Bounds on the lowest ²Σ⁺ and ⁴Σ⁺ levels of He₂H₃⁴⁺ (line, R = 1.5 bohr)

Three electrons move in the continuum around fixed nuclei: He(1), H(1), H(2), He(2) and H(3) lie on a line in that order, with spacing R, where R = 1.5. In atomic units Ĥ = h₁ + h₂ + h₃ + 1/r₁₂ + 1/r₁₃ + 1/r₂₃, with h = −∇²/2 − 2/r_He(1) − 1/r_H(1) − 1/r_H(2) − 2/r_He(2) − 1/r_H(3). Energies omit the nuclear repulsion, 1/1.5 + 3·2/1.5 + 1/3 + 2·2/3 + 1/4.5 + 4/4.5 + 2/6 ≈ 7.778. The point group is C∞v, of whose rotations about the z axis only multiples of 45° are used to sort the states. In each of the sectors ²Σ⁺ (totally symmetric) and ⁴Σ⁺, the levels are E₀ ≤ E₁ ≤ …, with each multiplet counted once. Enclose E₀.

Bounds are rounded outwards (lower ones and ρ down, upper ones up). Percentage gaps come from the printed numbers.

The simplest bound unites the centres. With the hydrogen-like g_A = −∇²/2 − 7/r_A, h = (2/7)g_He(1) + (1/7)g_H(1) + (1/7)g_H(2) + (2/7)g_He(2) + (1/7)g_H(3), so dropping the repulsion and filling each g's shells gives at least −55.125 for doublets (1s² 2s) and −36.75 for quartets (1s 2s 2p). The states of h below −1.06 are counted by the eigenvalues above 1 of its Birman–Schwinger kernel. Expanding that in 1925 Sturmians, with a bound on the rest, shows that eigenvalue number 30 is at most 0.994, so there are only 29: 11×σ + 6×π + 2×δ + φ. Gaussian orbitals |i⟩ approximate those, and 4×σ + 3×π more allow for correlation. Bounds on their residuals prove h ≥ Σ eᵢ|i⟩⟨i| − 1.06(1 − P), where P projects on all 39. These are the main ones used below, with their radius about the centre of charge, their mean inverse distance from each kind of centre (which shows where they sit) and their e:

orbital | √⟨r²⟩ | ⟨1/r_He(1)⟩ | ⟨1/r_H(1)⟩ | ⟨1/r_H(2)⟩ | ⟨1/r_He(2)⟩ | ⟨1/r_H(3)⟩ | e
1σ | 1.83 | 0.23 | 0.36 | 0.75 | 1.95 | 0.64 | −4.155
2σ | 2.61 | 1.76 | 0.86 | 0.41 | 0.26 | 0.18 | −3.724
3σ | 1.69 | 0.61 | 0.81 | 1.07 | 0.61 | 0.36 | −3.148
4σ | 2.49 | 0.53 | 0.74 | 0.63 | 0.58 | 0.71 | −2.508
1π | 2.1 | 0.30 | 0.45 | 0.60 | 0.58 | 0.37 | −2.254
5σ | 2.8 | 0.38 | 0.53 | 0.58 | 0.78 | 0.79 | −2.163
1δ | 2.9 | 0.28 | 0.36 | 0.41 | 0.36 | 0.28 | −1.527
1φ | 3.9 | 0.23 | 0.27 | 0.29 | 0.27 | 0.22 | −1.092

Without repulsion a configuration has its bare energy, the sum of its e. Bazley's projection restores part of the repulsion: by Cauchy–Schwarz, 1/r₁₂ is at least the operator that is (Q r₁₂ Q)⁻¹ on a set Q of orbital pairs and 0 elsewhere. One use of it is to split Ĥ into pairs, as half the sum of hᵢ + hⱼ + 2/rᵢⱼ. Each term is then above −7.384 (³Σ⁺) as a triplet and −7.384 (¹Σ⁺) as a singlet. That gives (3/4)(−7.384 − 7.384) ≥ −11.076 for doublets, which have on average 3/2 pairs of each kind, and (3/2)(−7.384) ≥ −11.076 for quartets, whose three pairs are all triplets. With the three projected repulsions kept together, a state with an electron outside P is only known to lie above the other two electrons' bound plus that electron's −1.06. That is a ceiling on the bounds, at −7.631 − 1.06 = −8.691 for doublets and −7.627 − 1.06 = −8.687 for quartets. With all pairs in Q, the sectors with the lowest bounds are:

sector | lowest configuration | bare | configurations | E₀ ≥
²Σ⁺ | (1σ)² 2σ | −4.155 − 4.155 − 3.724 = −12.034 | 2610 | −10.527
²Π | (1σ)² 1π | −4.155 − 4.155 − 2.254 = −10.564 | 3542 | −9.092
²Δ | (1σ)² 1δ | −4.155 − 4.155 − 1.527 = −9.837 | 2360 | ceiling
²Φ | (1σ)² 1φ | −4.155 − 4.155 − 1.092 = −9.402 | 1398 | ceiling
⁴Σ⁺ | 1σ 2σ 3σ | −4.155 − 3.724 − 3.148 = −11.027 | 1100 | −9.909
⁴Π | 1σ 2σ 1π | −4.155 − 3.724 − 2.254 = −10.133 | 1652 | −9.096
⁴Δ | 1σ 2σ 1δ | −4.155 − 3.724 − 1.527 = −9.406 | 1087 | ceiling
⁴Φ | 1σ 2σ 1φ | −4.155 − 3.724 − 1.092 = −8.971 | 628 | ceiling

The next bare energies in ²Σ⁺ are 1σ (2σ)² at −11.603, (1σ)² 3σ at −11.458 and 1σ 2σ 3σ at −11.027. The next bare energies in ⁴Σ⁺ are 1σ 2σ 4σ at −10.387, 1σ 2σ 5σ at −10.042 and 1σ 3σ 4σ at −9.811. With Q limited to pairs of the lowest orbitals (42 s in all), the ceiling and the first two levels' bounds are:

orbitals | ²Σ⁺ ceiling | E₀ ≥ | E₁ ≥ | ⁴Σ⁺ ceiling | E₀ ≥ | E₁ ≥
2 | −8.700 | −10.789 | −10.786 | −8.697 | −10.786 | −10.146
3 | −8.695 | −10.627 | −10.271 | −8.690 | −10.139 | −10.003
4 | −8.694 | −10.618 | −10.262 | −8.689 | −9.946 | −9.793
7 | −8.693 | −10.588 | −10.257 | −8.688 | −9.929 | −9.447
11 | −8.692 | −10.581 | −10.241 | −8.688 | −9.925 | −9.353
18 | −8.692 | −10.578 | −10.235 | −8.688 | −9.922 | −9.351
29 | −8.692 | −10.568 | −10.231 | −8.688 | −9.917 | −9.335
33 | −8.692 | −10.562 | −10.220 | −8.688 | −9.911 | −9.325
39 | −8.691 | −10.527 | −10.205 | −8.687 | −9.909 | −9.320

For a normalized ψ of K symmetrized correlated Gaussians, λ = ⟨Ĥ⟩ is an upper bound and r = (Ĥ − λ)ψ is the residual. If λ < ρ ≤ E₁, then (Ĥ − E₀)(Ĥ − ρ) ≥ 0, which gives Temple's E₀ ≥ λ − ‖r‖²/(ρ − λ). Even with half its kinetic energy, h is certified to stay above −7.7. So with T the electrons' kinetic energy and any s > 0, Ĥ + c ≥ (T + s)/2 for c = 23.1 + s/2. Dividing the product by Ĥ + c discounts the residual's short wavelengths, and gives the weighted bound E₀ ≥ λ − μ(ρ + c)/(ρ − λ) for a certified μ ≥ 2⟨r|(T + s)⁻¹|r⟩. Both norms are rounded up far enough to cover the rounding of λ.

²Σ⁺ has ρ = −10.205, s = 5 and c = 25.6:

K | λ | ‖r‖² | μ | Temple's bound | weighted bound | seconds
4 | −10.206 | 10.6 | 0.264 | −10610.3 | −4074.486 | 0.3
8 | −10.309 | 7.99 | 0.140 | −87.2 | −31.034 | 0.7
16 | −10.374 | 6.38 | 0.0694 | −48.2 | −16.696 | 1.8
32 | −10.403 | 3.97 | 0.0273 | −30.5 | −12.526 | 4.2
64 | −10.415 | 2.62 | 0.0116 | −22.9 | −11.266 | 13
128 | −10.419 | 1.42 | 0.00341 | −17.06 | −10.665 | 46
256 | −10.4210 | 0.759 | 0.000902 | −13.94 | −10.4853 | 180

In the last row ρ − λ = 0.2160, so the weighted bound subtracts 0.000902·15.395/0.2160 ≤ 0.0643.

⁴Σ⁺ has ρ = −9.32, s = 5 and c = 25.6:

K | λ | ‖r‖² | μ | Temple's bound | weighted bound | seconds
4 | −9.616 | 8.81 | 0.238 | −39.4 | −22.706 | 0.3
8 | −9.741 | 7.07 | 0.130 | −26.6 | −14.769 | 0.6
16 | −9.800 | 5.38 | 0.0745 | −21.1 | −12.327 | 1.4
32 | −9.834 | 3.66 | 0.0291 | −16.96 | −10.756 | 4.0
64 | −9.847 | 2.49 | 0.0107 | −14.58 | −10.178 | 14
128 | −9.8515 | 1.38 | 0.00285 | −12.45 | −9.9388 | 50
256 | −9.8527 | 0.689 | 0.000684 | −11.15 | −9.8737 | 180

In the last row ρ − λ = 0.5327, so the weighted bound subtracts 0.000684·16.28/0.5327 ≤ 0.0210.

Here are the lower bounds together. In brackets is each one's gap to the best upper bound, relative to the ionization energy (the ion's ground energy, from a separate trial function, less this level's upper bound: −7.604 + 10.421 = 2.817 for ²Σ⁺) and the mean electron repulsion (1.108 for ⁴Σ⁺).

method | ²Σ⁺ | ⁴Σ⁺
united centres | −55.125 (1587%) | −36.75 (2428%)
bare | −12.034 (57%) | −11.027 (106%)
pairs | −11.076 (23%) | −11.076 (110%)
Bazley, 39 orbitals | −10.527 (3.8%) | −9.909 (5.1%)
Temple | −13.94 (125%) | −11.15 (117%)
weighted | −10.4853 (2.3%) | −9.8737 (1.9%)
E₀ ∈ | [−10.4853, −10.4210] | [−9.8737, −9.8527]

⁴Σ⁺ − ²Σ⁺ is in [0.5473, 0.6326], and the first row whose bound on ⁴Σ⁺ proves that order is "Bazley, 39 orbitals". Adding at least 7.777 for the centres puts ²Σ⁺ above −2.709, at least 2.138 above separated ground-state He + He⁺ + H⁺ + H⁺ + H⁺ (at most −(2 − 5/16)² − 2 ≤ −4.847, by a screened 1s² trial function). Adding at least 7.777 for the centres puts ⁴Σ⁺ above −2.097, at least 2.403 above separated ground-state He⁺ + He⁺ + H + H⁺ + H⁺ (−2 − 2 − 1/2 = −4.5). The lowest doublet is ²Σ⁺, as the same methods give ²Π ≥ −9.092 and at least −8.691 in every other sector. The lowest quartet is ⁴Σ⁺, as the same methods give ⁴Π ≥ −9.096 and at least −8.687 in every other sector. The last trial functions have these means, which are not bounds (Σ runs over the electrons or their pairs, and equivalent centres are averaged):

state | kinetic energy | r₁₂ | Σ1/rᵢⱼ | Σ1/r_He(1) | Σ1/r_H(1) | Σ1/r_H(2) | Σ1/r_He(2) | Σ1/r_H(3)
²Σ⁺ | 4.889 | 3.28 | 1.426 | 2.378 | 1.566 | 1.937 | 3.520 | 1.437
⁴Σ⁺ | 5.121 | 3.26 | 1.108 | 2.631 | 1.970 | 2.139 | 2.745 | 1.222